Quantum Max Cut on a graph with 11 vertices and 22 edges

On 11 qubits, hᵢⱼ = (1 − SWAPᵢⱼ)/2 projects on a singlet. Bound the top eigenvalue λ of Σ hᵢⱼ over the 22 edges 1–2, 1–4, 1–5, 2–3, 2–7, 2–10, 3–4, 3–5, 3–6, 4–5, 4–11, 5–6, 5–11, 6–7, 6–9, 7–8, 7–10, 8–9, 8–10, 8–11, 9–10, 10–11.

Bounds are rounded outwards (lower ones down, upper ones up). Percentages come from the printed bounds, and the share of λ that the matching achieves is rounded down.

Any state's score bounds λ from below. A maximum cut, {1,3,7,9,11} | {2,4,5,6,8,10}, misses 2–10, 4–5, 5–6, 8–10, and scores 18/2 as a product state. Singlets on the matching 2–10, 3–5, 4–11, 6–9, 7–8 leave 1/4 on the other edges, and score 5 + 17/4 = 9.25.

From above, a star of d edges has Σh ≤ (d+1)/2, so the positive parts of 2⟨h⟩ − 1 form a fractional matching. Its dual, yᵢ + yⱼ ≥ 1 with y = 1/2 on every vertex, gives λ ≤ (22 + 5.5)/2 = 13.75.

Squares of Hermitian operators are nonnegative, and expand by h² = h and {hᵢⱼ, hᵢₖ} = (hᵢⱼ + hᵢₖ − hⱼₖ)/2. Images are under (1 9)(2 6)(3 7)(4 8)(5 10).
  (2 − (h₁,₂ + h₁,₄ + h₁,₅))² = 4 − 2(h₁,₂ + h₁,₄ + h₁,₅) − 0.5(h₂,₄ + h₂,₅ + h₄,₅), weight 66, 2 images
  (5 − 2(h₁,₂ + h₂,₃ + h₂,₇ + h₂,₁₀))² = 25 − 10(h₁,₂ + h₂,₃ + h₂,₇ + h₂,₁₀) − 2(h₁,₃ + h₁,₇ + h₁,₁₀ + h₃,₇ + h₃,₁₀ + h₇,₁₀), weight 17, 2 images
  (6 − 3(h₂,₃ + h₃,₄) − 2(h₃,₅ + h₃,₆))² = 36 − 16.5(h₂,₃ + h₃,₄) − 12(h₃,₅ + h₃,₆) − 4.5h₂,₄ − 3(h₂,₅ + h₂,₆ + h₄,₅ + h₄,₆) − 2h₅,₆, weight 8, 2 images
  (2 − (h₁,₄ + h₃,₄ + h₄,₅ + h₄,₁₁))² = 4 − 1.5(h₁,₄ + h₃,₄ + h₄,₅ + h₄,₁₁) − 0.5(h₁,₃ + h₁,₅ + h₁,₁₁ + h₃,₅ + h₃,₁₁ + h₅,₁₁), weight 105, 2 images
  (5 − 2(h₁,₅ + h₃,₅ + h₅,₆ + h₅,₁₁) − h₄,₅)² = 25 − 9(h₁,₅ + h₃,₅ + h₅,₆ + h₅,₁₁) − 5h₄,₅ − 2(h₁,₃ + h₁,₆ + h₁,₁₁ + h₃,₆ + h₃,₁₁ + h₆,₁₁) − (h₁,₄ + h₃,₄ + h₄,₆ + h₄,₁₁), weight 13, 2 images
  (5 − 2(h₄,₁₁ + h₅,₁₁ + h₈,₁₁ + h₁₀,₁₁))² = 25 − 10(h₄,₁₁ + h₅,₁₁ + h₈,₁₁ + h₁₀,₁₁) − 2(h₄,₅ + h₄,₈ + h₄,₁₀ + h₅,₈ + h₅,₁₀ + h₈,₁₀), weight 13
The weighted sum is ≥ 0, with constant 2×66×4 + 2×17×25 + 2×8×36 + 2×105×4 + 2×13×25 + 13×25 = 3769. Dropping non-edges, each coefficient of −h should reach 302:
  1–2, 6–9: 66×2 + 17×10 = 302
  1–4, 8–9: 66×2 + 105×1.5 + 13×1 = 302.5
  1–5, 9–10: 66×2 + 105×0.5 + 13×9 = 301.5, short by 0.5 each
  2–3, 6–7: 17×10 + 8×16.5 = 302
  2–7, 3–6: 17×10 + 8×12 + 13×2 = 292, short by 10 each
  2–10, 5–6: 17×10 + 8×2 + 13×9 = 303
  3–4, 7–8: 8×16.5 + 105×1.5 + 13×1 = 302.5
  3–5, 7–10: 17×2 + 8×12 + 105×0.5 + 13×9 = 299.5, short by 2.5 each
  4–5, 8–10: 66×0.5 + 8×3 + 105×1.5 + 13×5 + 13×2 = 305.5
  4–11, 8–11: 105×1.5 + 13×1 + 13×10 = 300.5, short by 1.5 each
  5–11, 10–11: 105×0.5 + 13×9 + 13×10 = 299.5, short by 2.5 each
Since h ≤ 1, λ ≤ (3769 + 34)/302 < 12.5928.

Diagonalization certifies 11.3684 ≤ λ ≤ 11.3685. Measured from the lower end, the stars are 21% off and these squares 11%. At level k of a hierarchy, a semidefinite program finds the best sum of squares of degree-k polynomials in Paulis or swaps:
  Pauli level 1 (30 moments): λ ≤ 16.1520, 42% off
  swap level 1 (540 moments, 0.1 s): λ ≤ 11.7411, 3.3% off
  Pauli level 2 (540 moments, 0.3 s): λ ≤ 11.5644, 1.7% off

Uncertified ⟨h⟩ at swap level 1 (in brackets, the top eigenstate), for one edge of each symmetry class: 0.65 (0.66) on 1–2, 0.61 (0.61) on 1–4, 0.64 (0.69) on 1–5, 0.63 (0.67) on 2–3, 0.47 (0.50) on 2–7, 0.43 (0.14) on 2–10, 0.67 (0.61) on 3–4, 0.48 (0.60) on 3–5, 0.14 (0.01) on 4–5, 0.59 (0.60) on 4–11, 0.55 (0.58) on 5–11. The relaxation puts 17.815 on the 55 pairs within {1…11}, where a total spin ≥ 1/2 allows (11 − 1)(11 + 3)/8 = 17.5. That constraint alone gives 11.5872, closing 41% of the gap.

Total spin 11/2 scores 0. For each lower total spin S, the top eigenvalue, and its bound from swap level 1 with ⟨hS²⟩ = S(S+1)⟨h⟩ imposed:
  S = 9/2, irrep [10,1], dimension 11 − 1 = 10: x/2 ≈ 3.366, where x² − 10x + 22 = 0; bound 3.532
  S = 7/2, irrep [9,2], dimension 55 − 11 = 44: 6.361; bound 6.611
  S = 5/2, irrep [8,3], dimension 165 − 55 = 110: 8.633; bound 8.959
  S = 3/2, irrep [7,4], dimension 330 − 165 = 165: 10.328; bound 10.608
  S = 1/2, irrep [6,5], dimension 462 − 330 = 132: 11.368; bound 11.586
Only S = 1/2 has a bound reaching λ.

By the printed squares alone, the matching achieves 9.25/12.5928 ≥ 73.4% of λ.